Zero-point energy of ⁶⁹Ga¹¹B from local energies

The ³Σ⁻ state of ⁶⁹Ga¹¹B, not rotating and with electron spin ignored, is modelled in cm⁻¹ on the whole line by

H = −3.996 d²/dx² + V, V = 18440y² + 200y⁴, y = 1 − e⁻ˣ < 1.

Here x = 1.5(r − 2.037) for a bond length r in Å, and the reduced mass 9.493 u gives the kinetic coefficient K = 3.996. V was fitted to CCSD(T)/def2-TZVPP energies from 1.77 to 2.57 Å (rms error 1 cm⁻¹ about its unrounded minimum) and made to keep a single well outside that range; the rounded numbers define H.

Enclose the lowest eigenvalue E₀, and test the spectroscopic formulas for ⁶⁹Ga¹¹B against it. All claims are about this model, not about experiment.

Bounds, including any figure marked "at least", are rounded outwards (lower ones down, upper ones up). Slacks and percentages come from the printed numbers.

Expanding, V = 18440(x² − x³ + 0.5942x⁴ + …). Perturbation theory then gives levels Y₀₀ + ωₑ(v + ½) − ωₑxₑ(v + ½)², with ωₑ = 2√(3.996·18440) = 542.904190, ωₑxₑ = 3.930989 and Dunham's constant Y₀₀ = 0.016253.

A Morse curve D(y − η)² has levels (2v + 1)√(KD)(1 − η) − K(v + ½)². With D = 18443 and η = 0, V minus that curve is about −3y² + 200y⁴, which is at least −0.012 (lowest at y = 0.087). So

E₀ ≥ √(3.996·18443) − 3.996/4 − 0.012 ≥ 270.463.

For A = d/dx + W(y), H = K A†A + U with U = V − KW² + K(1 − y)dW/dy, so E₀ ≥ min U. A linear W repeats the Morse comparison. A term wy² in W keeps U bounded below for |w| < √(200/3.996) = 7.07. Take

W = −0.5 + 67.936y,
U ≈ 270.4733 − 2.739y² + 200y⁴.

U has minima 270.4639 at y = −0.083 and 270.4639 at y = 0.083, so E₀ ≥ 270.463. That is no real gain over the Morse bound. It is still 0.022 under the best upper bound below, 270.4854320. In an uncertified grid solution the discarded K⟨A†A⟩ accounts for under 10⁻⁵ cm⁻¹, and the rest is the mean of U above the bound.

From above, take φ = exp(−67.5x − 68e⁻ˣ). Integrating by parts, 136⟨yⁿ⁺¹⟩ = (1 − n)⟨yⁿ⟩ + n⟨yⁿ⁻¹⟩, so ⟨y⟩ = 0.007353, ⟨y²⟩ = 0.007352941176, ⟨y³⟩ = 5.407×10⁻⁵ and ⟨y⁴⟩ = 0.000161402. The kinetic energy is 3.996·67.5/2, and

E₀ ≤ ⟨H⟩ ≈ 134.8650000 + 135.5882353 + 0.0322804, at most 270.485516.

The local energy Hφ/φ ≈ 270.729 − 37.5y² + 200y⁴ has variance σ² = 0.090727. Also V ≥ 18450y² − 1, which puts E₁ above 804.5. Temple's inequality, E₀ ≥ ⟨H⟩ − σ²/(E₁ − ⟨H⟩), then lowers ⟨H⟩ by 0.090727/(804.5 − 270.485516) ≈ 0.0001699, to E₀ ≥ 270.485345.

Now multiply φ by a polynomial F(y). Any positive ψ gives Barta's bound E₀ ≥ min Hψ/ψ, which is the factorization with W = −ψ′/ψ; a linear program chooses F for it. Temple's bound uses the F of lowest energy (Ritz's). Each slack is the distance below 270.4854320, relative to the anharmonic shift |E₀ − ωₑ/2| = 0.967.

degree ≤ | Barta | slack | Temple | slack | Ritz (upper) | time
0 | 268.97 | 157% | 270.485345 | 0.0090% | 270.485516 | 100 ms
2 | 270.451 | 3.6% | 270.4854226 | 0.00097% | 270.4854352 | 400 ms
4 | 270.467 | 1.9% | 270.4854319 | 1.0×10⁻⁵% | 270.4854321 | 400 ms
6 | 270.48503 | 0.042% | 270.4854319 | 1.0×10⁻⁵% | 270.4854320 | 700 ms
8 | 270.485420 | 0.0012% | 270.4854319 | 1.0×10⁻⁵% | 270.4854320 | 1.3 s

Barta's certificate for degree ≤ 4 is F = 1 + 6×10⁻⁵ y + 0.0317y² + 0.0235y³ + 0.003y⁴. Its local energy dips to 270.4672 at y = −0.090 and 270.4674 at y = 0.079, while φ has an rms width of 0.085 in y. Sturm's theorem shows that neither F nor (H − 270.467)(Fφ)/φ has a root with y ≤ 1.

Barta's bound passes Temple's for φ alone at degree 8. For ⁶⁹Ga¹¹B the best enclosure is 270.4854319 ≤ E₀ ≤ 270.4854320 cm⁻¹. Hence ωₑ/2 = 271.452 is too high by at least 0.96, ωₑ/2 − ωₑxₑ/4 = 270.4693 is too low by at least 0.016 and ωₑ/2 − ωₑxₑ/4 + Y₀₀ = 270.485601 is too high by at least 0.00016.

Gaps and ratios use the printed bounds unless stated. Intermediate decimals and uncertified values are each rounded from full precision. The final lower bound is the table's at degree 4, and the worked certificates are lower rungs.